The one-dimensional soft-Coulomb model of H₄

Four electrons on a continuous line repel by w(r) = 1/√(r² + 1), in atomic units. Fixed nuclei of charges 1, 1, 1 and 1 at x = −4, −2, 1 and 4 attract each with v(x) = −1/√((x + 4)² + 1) − 1/√((x + 2)² + 1) − 1/√((x − 1)² + 1) − 1/√((x − 4)² + 1). E is the lowest singlet, and E′ the lowest triplet. Nuclear repulsion is not included.

Bounds, including those on v, orbital energies and Onsager's cost, are rounded outwards (lower ones down, upper ones up). Gaps and the percentage recovered come from the printed numbers.

Cutting the line at ±15 with Neumann conditions can only lower E, and v ≥ −0.283 outside. With one, two, three or four electrons out there, their repulsion dropped and the rest bounded as below, the energy is at least −3.875 − 0.283 = −4.158, −3.006 − 2 × 0.283 = −3.572, −1.713 − 3 × 0.283 = −2.562 or −4 × 0.283 = −1.132. So a lower bound for |x| < 15 holds on the whole line, up to −4.158.

At the nuclei, v(−4) = −1 − 1/√5 − 1/√26 − 1/√65 = −1.767, v(−2) = −1/√5 − 1 − 1/√10 − 1/√37 = −1.928, v(1) = −1/√26 − 1/√10 − 1 − 1/√10 = −1.829 and v(4) = −1/√65 − 1/√37 − 1/√10 − 1 = −1.605. Inside the cuts, orbitals 1 to 6 have energies of at least −1.713, −1.535, −1.310, −1.130, −0.834, −0.642. Dropping w gives E ≥ −2 × 1.713 − 2 × 1.535 = −6.496.

Onsager: w is positive definite, so the four electrons with countercharges 0.9, 0.9, 0.9 and 0.9 at −4, −2, 1 and 4 have energy ≥ 0, self-terms included. In place of their repulsion, v becomes −0.1/√((x + 4)² + 1) − 0.1/√((x + 2)² + 1) − 0.1/√((x − 1)² + 1) − 0.1/√((x − 4)² + 1), at a cost of ½(4 + 0.9² + 0.9² + 0.9² + 0.9²)w(0) + 0.81w(2) + 1.62w(3) + 0.81w(5) + 0.81w(6) + 0.81w(8) ≤ 4.888. The new levels inside the cuts give E ≥ −2 × 0.149 − 2 × 0.088 − 4.888 = −5.362, recovering 54% of w's effect (about 2.11).

A preliminary trial state gives E ≤ −4.38. Bazley's inequality w ≥ P[P(w + c)⁻¹P]⁻¹P − c holds for any projection P and shift c > 0. If P keeps the orbital products with energy under the cutoff −4.38 + 6c, all others stay at or above −4.38, and a finite matrix gives the bound. Projected singly, the pairs in the orbitals (1,1,2,2), even or odd under exchange, would trade means for harmonic means:
pair | number | ⟨w⟩ | 1/⟨1/(w + 0.05)⟩ − 0.05
(1,1) even | 1 | 0.594 | 0.483
(1,2) odd | 3 | 0.411 − 0.119 ≈ 0.292 | 0.255
(1,2) even | 1 | 0.411 + 0.119 ≈ 0.530 | 0.399
(2,2) even | 1 | 0.495 | 0.346
First order is about −6.496 + 0.594 + 3 × 0.292 + 0.530 + 0.495 ≈ −4.001. The cutoff −4.08 keeps 312 singlets and gives −4.395. The best trial state's main configurations in the first eight orbitals have these uncertified weights.
orbitals | energy | in that matrix's lowest state | in the best trial state
(1,1,2,2) | −2 × 1.713 − 2 × 1.535 = −6.496 | 0.4127 | 0.4072
(1,1,2,3) | −2 × 1.713 − 1.535 − 1.310 = −6.271 | 0.1892 | 0.1884
(1,1,2,4) | −2 × 1.713 − 1.535 − 1.130 = −6.091 | 0.1571 | 0.1571
(1,2,2,3) | −1.713 − 2 × 1.535 − 1.310 = −6.093 | 0.1015 | 0.0993
(1,2,3,4) | −1.713 − 1.535 − 1.310 − 1.130 = −5.688 | 0.0240 | 0.0242
(1,1,2,6) | −2 × 1.713 − 1.535 − 0.642 = −5.603 | 0.0172 | 0.0176
(1,2,2,5) | −1.713 − 2 × 1.535 − 0.834 = −5.617 | 0.0153 | 0.0158
all others | – | 0.0830 | 0.0904

Rayleigh–Ritz with walls at ±15 gives upper bounds, and gaps are relative to w's effect, 2.11.
c | cutoff | Neumann states | lower | upper | gap | time
0.05 | −4.08 | 312 | −4.3950 | −4.3870 | 0.38% | 0.23 s
0.2 | −3.18 | 1102 | −4.3913 | −4.3887 | 0.12% | 1.2 s
With fewer states, Neumann cuts at ±6 give −4.470 inside but only −4.879 outside, and walls there give −4.299. Neumann cuts at ±9 give −4.394 inside and −4.389 outside, and walls there give −4.387. Altogether −4.3913 ≤ E ≤ −4.3887.

The same method encloses the other state.
state | bound without w (inside the cuts) | main orbitals and weight | lower | upper | minus E
lowest triplet | −6.271 | (1,1,2,3), 54% | −4.3163 | −4.3134 | [0.0724, 0.0779]

Moving the four nuclei gives:
spacings | nuclear repulsion | that plus E | E′ − E
1, 2, 2 | 2.3564 | [−2.8244, −2.8195] | [0.1790, 0.1931]
1.5, 2.5, 2.5 | 1.8882 | [−2.8600, −2.8550] | [0.1189, 0.1315]
2, 3, 3 | 1.56422 | [−2.8271, −2.8244] | [0.0724, 0.0779]
2.5, 3.5, 3.5 | 1.3313 | [−2.7790, −2.7757] | [0.0358, 0.0455]
3.5, 4.5, 4.5 | 1.0228 | [−2.7067, −2.7050] | [0.0079, 0.0119]
So along this path the total has a local minimum between (1, 2, 2) and (2, 3, 3).